A four-state model of the Ti–H midpoint density in TiH₄, bounded by hand

TiH₄ is a regular tetrahedron with twofold axes x, y and z. It has Ti–H = 1.69 Å. Take the Coulomb Hamiltonian Ĥ of 6 electrons (20 more are frozen) in 9 orbitals: 3t₂⁶ of Hartree–Fock (RHF) in def2-TZVP, and the 6 virtual combinations closest to the MINAO space. A is the Ti–H midpoint density, the density of all electrons halfway between those nuclei, averaged over the 4 such bonds (in a₀⁻³).

Keep only the RHF determinant Φ and the normalized parts 3t₂² → 4t₂² of ĤΦ, 3t₂ → 4t₂ of AΦ and 3t₂² → 4t₂ 5a₁ of ĤΦ. In that order, rounding defines a finite model. With rows separated by semicolons, the energy above Φ's, in 0.01 Eh, is
H = [0, 20, 0, 6; 20, 93, 20, −3; 0, 20, 49, 2; 6, −3, 2, 81],
and A = 0.15379 + 0.001B, with
B = [0, 0, 31, 0; 0, 6, 37, 0; 31, 37, 3, 0; 0, 0, 0, −8].
Enclose ⟨B⟩ in the lowest eigenvector ψ of H, whose eigenvalue is E₀. Bounds are rounded outwards.

The bounds on s² and 2sΔ, and the second proof's energy U, are rounded up before they are used. Widths and the percentage come from the printed numbers.

Without its first row and column, H has Gershgorin discs that start at 93 − 20 − 3 = 70, 49 − 20 − 2 = 27 and 81 − 3 − 2 = 76. By interlacing, its second eigenvalue is at least β = 27. The discs of B give −65 ≤ B ≤ 71. A trial vector with mean energy U and variance σ² is within an angle of ψ whose sine s obeys s² ≤ σ²/(σ² + (β − U)²). If B has mean b and variance Δ² in it, splitting ψ along and across it gives b − 2sΔ − s²(b + 65) ≤ ⟨B⟩ ≤ b + 2sΔ + s²(71 − b).

Φ itself has U = b = 0, σ² = 20² + 6² = 436 and Δ² = 31² = 961. So s² ≤ 436/(436 + 27²) ≈ 0.375, 2sΔ ≤ 38.0, and ⟨B⟩ lies in [−63, 65].

First-order perturbation theory gives (1, −20/93, 0/49, −6/81), and 20 times that rounds to v = (20, −4, 0, −1). Then v·v = 417, Hv = (−86, 31, −82, 51) and Bv = (0, −24, 472, 8), so U = −1895/417 ≈ −4.5444, σ² = 17682/417 − U² ≈ 21.752, b = 88/417 ≈ 0.211 and Δ² = 223424/417 − b² ≈ 535.7. So s² ≤ 21.752/(21.752 + 31.544²) ≈ 0.0214, 2sΔ ≤ 6.78, and ⟨B⟩ lies in [−8, 9].

Correcting each entry but the first by its residual over H_ii − U gives (20, −4 − 12.8/97.5, 82/53.5, −1 − 46.5/85.5), and 5 times that rounds to v = (100, −21, 8, −8). Then v·v = 10569, Hv = (−468, 231, −44, 31) and Bv = (248, 170, 2347, 64), so U = −52251/10569 ≈ −4.94380, σ² = 275282/10569 − U² ≈ 1.6050, b = 39494/10569 ≈ 3.737 and Δ² = 5602909/10569 − b² ≈ 516.2. So s² ≤ 1.6050/(1.6050 + 31.944²) ≈ 0.00158, 2sΔ ≤ 1.81, and ⟨B⟩ lies in [1.8, 5.7].

A second proof needs no gap. If H + λB − L is positive, its mean in ψ gives λ⟨B⟩ ≥ L − E₀ ≥ L − U, with U = −4.943 from the last v. Each L is just under the lowest eigenvalue of H + λB, found numerically, at the best of 12 round λ of each sign. For λ = 0.05 and L = −4.789 that matrix is [4.789, 20, 1.55, 6; 20, 98.089, 21.85, −3; 1.55, 21.85, 53.939, 2; 6, −3, 2, 85.389]. Eliminating from the last row up, exactly but shown rounded, leaves [4.3674, 20.2108, 1.4095; 20.2108, 97.9836, 21.9203; 1.4095, 21.9203, 53.8922], then [4.3305, 19.6375; 19.6375, 89.0677], and finally 4.3305 − 19.6375²/89.0677 ≈ 0.0009. All pivots are positive, so ⟨B⟩ ≥ (−4.789 + 4.943)/0.05 = 3.08.

For λ = −0.05 and L = −5.181 that matrix is [5.181, 20, −1.55, 6; 20, 97.881, 18.15, −3; −1.55, 18.15, 54.031, 2; 6, −3, 2, 86.581]. Eliminating from the last row up, exactly but shown rounded, leaves [4.7652, 20.2079, −1.6886; 20.2079, 97.7771, 18.2193; −1.6886, 18.2193, 53.9848], then [4.7124, 20.7778; 20.7778, 91.6282], and finally 4.7124 − 20.7778²/91.6282 ≈ 0.0008. All pivots are positive, so ⟨B⟩ ≤ (−5.181 + 4.943)/(−0.05) = 4.76.

The second proof's interval is 2.3 times narrower than the first proof's best. Together they put ⟨B⟩ in [3.08, 4.76], and this model's ⟨A⟩ in [0.15687, 0.15855] a₀⁻³. Diagonalization (uncertified) gives E₀ = −4.961, a second eigenvalue of 42.3 against β = 27, and ⟨B⟩ = 3.929, of whose size the width is 43%. With all ¹A states of these orbitals, ⟨A⟩ would be 0.1567; the bounds cover neither the truncation nor the rounding.